Bazley's projection for a perturbed oscillator in four dimensions

(a) A particle in four dimensions has H = −∇² + V with V = V₀ + P, V₀ = r² and P = 2/(r⁴ + 2) (ħ²/2m = 1). E₀ is its lowest energy. Bound E₀ from below using only matrix elements of 1/P.
(b) A particle in four dimensions has H = −∇² + V with V = V₀ + P, V₀ = r²/4 and P = 2r⁴/(r² + 2) (ħ²/2m = 1). E₀ is its lowest energy with angular momentum ℓ = 3. The rest is as in (a).

Bounds are rounded outwards (lower ones down, upper ones up). Gaps and percentages come from the rounded numbers as printed.

(a) The ground state has no node, so work among radial states. Here ∇²ψ = ψ″ + 3ψ′/r, with weight r³.

With V₀ alone the levels are eₙ = 4n + 4, so E₀ ≥ 4. As P > 0, Cauchy–Schwarz gives P ≥ Σ|φᵢ⟩(M⁻¹)ᵢⱼ⟨φⱼ| over the first few eigenfunctions, with Mᵢⱼ = (φᵢ, φⱼ/P). This leaves all other levels unmoved. Here 1/P = r⁴/2 + 1. In units of ‖φ₀‖², integrals are averages over e^(−r²), with ⟨rⁿ⁺²⟩/⟨rⁿ⟩ = (n + 4)/2.

Start with φ₀ = e^(−r²/2):
  M₀₀ = ⟨1 + r⁴/2⟩ = 1 + 3 = 4
The lowest level moves to 4 + 1/4 = 17/4, which is under e₁ = 8 and so bounds E₀.

Add φ₁ = (1 − r²/2)e^(−r²/2), of energy 8 and squared norm 1/2:
  M₀₁ = ⟨1 − r²/2 + r⁴/2 − r⁶/4⟩ = 1 − 1 + 3 − 6 = −3
  M₁₁ = ⟨1 − r² + 3r⁴/4 − r⁶/2 + r⁸/8⟩ = 1 − 2 + 9/2 − 12 + 15 = 13/2
On this span the operator is diag(e) + M⁻¹diag(‖φ‖²) = [[149/34, 3/34], [3/17, 138/17]]. Its characteristic equation 34E² − 425E + 1209 = 0 has no root below 4.378, which is under e₂ = 12 and so bounds E₀.

Add φ₂ = (1 − r² + r⁴/6)e^(−r²/2), of energy 12 and squared norm 1/3:
  M₀₂ = ⟨1 − r² + 2r⁴/3 − r⁶/2 + r⁸/12⟩ = 1 − 2 + 4 − 12 + 10 = 1
  M₁₂ = ⟨1 − 3r²/2 + 7r⁴/6 − 5r⁶/6 + r⁸/3 − r¹⁰/24⟩ = 1 − 3 + 7 − 20 + 40 − 30 = −5
  M₂₂ = ⟨1 − 2r² + 11r⁴/6 − 4r⁶/3 + 25r⁸/36 − r¹⁰/6 + r¹²/72⟩ = 1 − 4 + 11 − 32 + 250/3 − 120 + 70 = 28/3
On this span the operator is diag(e) + M⁻¹diag(‖φ‖²) = [[2186/493, 69/493, 1/29], [138/493, 4053/493, 2/29], [3/29, 3/29, 350/29]]. Its characteristic equation 493E³ − 12189E² + 93245E − 216633 = 0 has no root below 4.423, which is under e₃ = 16 and so bounds E₀.

Upper bound. Take ψ = (2 + r⁴)φ with φ = e^(−r²), where the prefactor cancels the denominator of P. Averaging over the normalized φ², ⟨rⁿ⁺²⟩/⟨rⁿ⟩ = (n + 4)/4, so ⟨r²⟩ = 1, ⟨r⁴⟩ = 3/2, ⟨r⁶⟩ = 3, ⟨r⁸⟩ = 15/2 and ⟨r¹⁰⟩ = 45/2. Then
  norm = ⟨r⁸ + 4r⁴ + 4⟩ = 15/2 + 6 + 4 = 35/2
  kinetic = ⟨4r¹⁰ − 16r⁸ + 32r⁶ − 32r⁴ + 16r²⟩ = 90 − 120 + 96 − 48 + 16 = 34
  potential = ⟨r¹⁰ + 4r⁶ + 2r⁴ + 4r² + 4⟩ = 45/2 + 12 + 3 + 4 + 4 = 91/2
and E₀ ≤ (34 + 91/2)/(35/2) = 159/35 < 4.543.

So 4.423 ≤ E₀ ≤ 4.543, a gap of 27% of the shift that P causes (0.440). Numerically (uncertified) E₀ ≈ 4.4403. On the same scale the lower bounds 4.000, 4.250, 4.378 and 4.423 miss it by 100%, 43%, 14% and 3.9%, and the upper by 23%.

(b) Writing ψ = r³Yf(r), with Y a spherical harmonic, makes f a radial function in 10 dimensions, with ∇²f = f″ + 9f′/r and weight r⁹.

With V₀ alone the levels are eₙ = (1/2)(4n + 10), so E₀ ≥ 5. Here 1/P = 1/(2r²) + 1/r⁴. In units of ‖φ₀‖², integrals are averages over e^(−r²/2), with ⟨rⁿ⁺²⟩/⟨rⁿ⟩ = n + 10.

Start with φ₀ = e^(−r²/4):
  M₀₀ = ⟨1/r⁴ + 1/(2r²)⟩ = 1/48 + 1/16 = 1/12
The lowest level moves to 5 + 12 = 17, but e₁ = 7 stays put and caps the bound.

Add φ₁ = (1 − r²/10)e^(−r²/4), of energy 7 and squared norm 1/5:
  M₀₁ = ⟨1/r⁴ + 2/(5r²) − 1/20⟩ = 1/48 + 1/20 − 1/20 = 1/48
  M₁₁ = ⟨1/r⁴ + 3/(10r²) − 9/100 + r²/200⟩ = 1/48 + 3/80 − 9/100 + 1/20 = 11/600
On this span the operator is diag(e) + M⁻¹diag(‖φ‖²) = [[457/21, −80/21], [−400/21, 467/21]]. Its characteristic equation 21E² − 924E + 8639 = 0 has no root below 13.47, but e₂ = 9 stays put and caps the bound.

Add φ₂ = (1 − r²/5 + r⁴/120)e^(−r²/4), of energy 9 and squared norm 1/15:
  M₀₂ = ⟨1/r⁴ + 3/(10r²) − 11/120 + r²/240⟩ = 1/48 + 3/80 − 11/120 + 1/24 = 1/120
  M₁₂ = ⟨1/r⁴ + 1/(5r²) − 73/600 + r²/75 − r⁴/2400⟩ = 1/48 + 1/40 − 73/600 + 2/15 − 1/20 = 3/400
  M₂₂ = ⟨1/r⁴ + 1/(10r²) − 43/300 + r²/40 − 23r⁴/14400 + r⁶/28800⟩ = 1/48 + 1/80 − 43/300 + 1/4 − 23/120 + 7/120 = 1/150
On this span the operator is diag(e) + M⁻¹diag(‖φ‖²) = [[370/17, −66/17, 1/17], [−330/17, 539/17, −130/17], [15/17, −390/17, 468/17]]. Its characteristic equation 17E³ − 1377E² + 32491E − 223635 = 0 has no root below 12.4, but e₃ = 11 stays put and caps the bound.

Upper bound. Take f = (2 + r²)φ with φ = e^(−r²), where the prefactor cancels the denominator of P. Averaging over the normalized φ², ⟨rⁿ⁺²⟩/⟨rⁿ⟩ = (n + 10)/4, so ⟨r²⟩ = 5/2, ⟨r⁴⟩ = 15/2 and ⟨r⁶⟩ = 105/4. Then
  norm = ⟨r⁴ + 4r² + 4⟩ = 15/2 + 10 + 4 = 43/2
  kinetic = ⟨4r⁶ + 8r⁴ + 4r²⟩ = 105 + 60 + 10 = 175
  potential = ⟨9r⁶/4 + 5r⁴ + r²⟩ = 945/16 + 75/2 + 5/2 = 1585/16
and E₀ ≤ (175 + 1585/16)/(43/2) = 4385/344 < 12.75.

So 11.00 ≤ E₀ ≤ 12.75, a gap of 23% of the shift that P causes (7.59). Numerically (uncertified) E₀ ≈ 12.585. On the same scale the lower bounds 5.00, 7.00, 9.00 and 11.00 miss it by 100%, 74%, 47% and 21%, and the upper by 2.2%.